XY triangle of three spins with a mode that stretches one bond

With Pauli matrices X, Y, Z, and no cut-off on the quanta, whose energy is the unit,
H = h + a†a + gV(a + a†), g = 0.6,
h = 0.25(X₁ + X₂ + X₃) − 0.25(X₁X₂ + Y₁Y₂ + X₁X₃ + Y₁Y₃ + X₂X₃ + Y₂Y₃),
V = X₁X₃ + Y₁Y₃.
Enclose the lowest energy E.

Bounds, which may include a small safety margin, are rounded outwards (lower ones down, upper ones up). Gaps come from the printed numbers.

h has the lowest level −1.616. With |A|² = A†A, dropping |a + gV|² leaves h − 0.36V² ≥ −2.686, where
V² = 2 − 2Z₁Z₃.
The bound ignores the commutators
C = [h, V] = 0.5i(Y₁Z₃ + Z₁Y₃) + 0.5i(X₁Y₂Z₃ − Y₁X₂Z₃ − Z₁X₂Y₃ + Z₁Y₂X₃),
D = [V, C] = −X₁ − X₃ + X₁X₂ + Y₁Y₂ + X₂X₃ + Y₂Y₃,
C†C = 1.5 − X₂ − 0.5(Z₁Z₂ − Y₁Y₃ + Z₂Z₃) + X₁X₃ − X₁X₂X₃ − 0.5(X₁Y₂Y₃ + Y₁Y₂X₃).

Eigenstates have ⟨[H, Va]⟩ = ⟨(C − V)a − gV²⟩ = 0. Adding cg times this and its adjoint turns the square into |a + g(1 − c)V − gcC|², and leaves h − g²[(1 + c²)V² − c(1 − c)D + c²C†C]. Its lowest level, a lower bound on E for any c, is at least −2.638 at c = 0.05, −2.613 at 0.1, −2.610 at 0.15, −2.630 at 0.2 and −2.671 at 0.25 (near the best of eleven values tried, 6 ms in all). For c = 0.15 the operator is
h − 0.3681V² + 0.0459D − 0.0081C†C = −0.74835 + 0.2041(X₁ + X₃) + 0.2581X₂ − 0.2041(X₁X₂ + Y₁Y₂ + X₂X₃ + Y₂Y₃) + 0.00405(Z₁Z₂ + Z₂Z₃) − 0.2581X₁X₃ − 0.25405Y₁Y₃ + 0.7362Z₁Z₃ + 0.0081X₁X₂X₃ + 0.00405(X₁Y₂Y₃ + Y₁Y₂X₃).

The adiabatic bound works with the coordinate q = (a + a†)/2 instead. The zero-point energy of an oscillator of frequency κ gives a†a ≥ (1 − κ²)q² − (1 − κ)/2, and what is left can be minimized at each q. The lowest level of h + 1.2qV is concave in q, so it lies above its chords, and its slope is at most 2.4 in size. At q = −1.4, −1.2, …, 1.4 it is at least −4.405, −3.96, −3.522, −3.097, −2.686, −2.297, −1.938, −1.617, −1.343, −1.121, −1.191, −1.671, −2.151, −2.631, −3.111. With κ = 0.2 the worst piece is −1.332 + 2.19q + 0.96q² − 0.4, at q ≈ −1.141, so E ≥ −2.981. A finer and wider grid gives −2.980 at κ = 0.2, and a coherent state at q = −1.1 gives E ≤ −2.529.

Ritz gives −2.125 with 1 quantum, −2.371 with 2, −2.534 with 4 and −2.557889 with 8. From below, E ≥ x if every 8×8 pivot Fₙ = h + n − x − (n + 1)g²VFₙ₊₁⁻¹V is positive, where a completed square shows Fₙ ≥ n/2 for large n. With that and Ritz at 20 quanta, E is in [−2.5579427, −2.5579426] (20 ms). Relative to the shift from h's level (≈ 0.942) the gaps are 14% (square), 5.5% (commutator) and 45% (adiabatic).

uncertified means | h | V² | D | C†C
lowest level at c = 0 | −1.48 | 3.34 | 3.31 | 5.00
at c = 0.15 | −1.42 | 3.49 | 2.97 | 5.00
Ritz state, with ⟨a†a⟩ ≈ 1.1 | −1.36 | 3.56 | 2.69 | 5.00

As g varies, with the lower bounds on the left:
g | square | commutator (c) | adiabatic (κ) | E | coherent state
0.15 | −1.673 | −1.665 (0.2) | −1.824 (0.8) | [−1.659, −1.658] | −1.652
0.3 | −1.853 | −1.822 (0.15) | −2.089 (0.55) | [−1.800, −1.799] | −1.777
0.45 | −2.181 | −2.122 (0.15) | −2.453 (0.35) | [−2.082, −2.081] | −2.048
0.6 | −2.686 | −2.610 (0.15) | −2.980 (0.2) | [−2.558, −2.557] | −2.529
0.9 | −4.293 | −4.219 (0.1) | −4.646 (0.1) | [−4.176, −4.175] | −4.162
1.2 | −6.701 | −6.645 (0.05) | −7.102 (0.05) | [−6.617, −6.616] | −6.612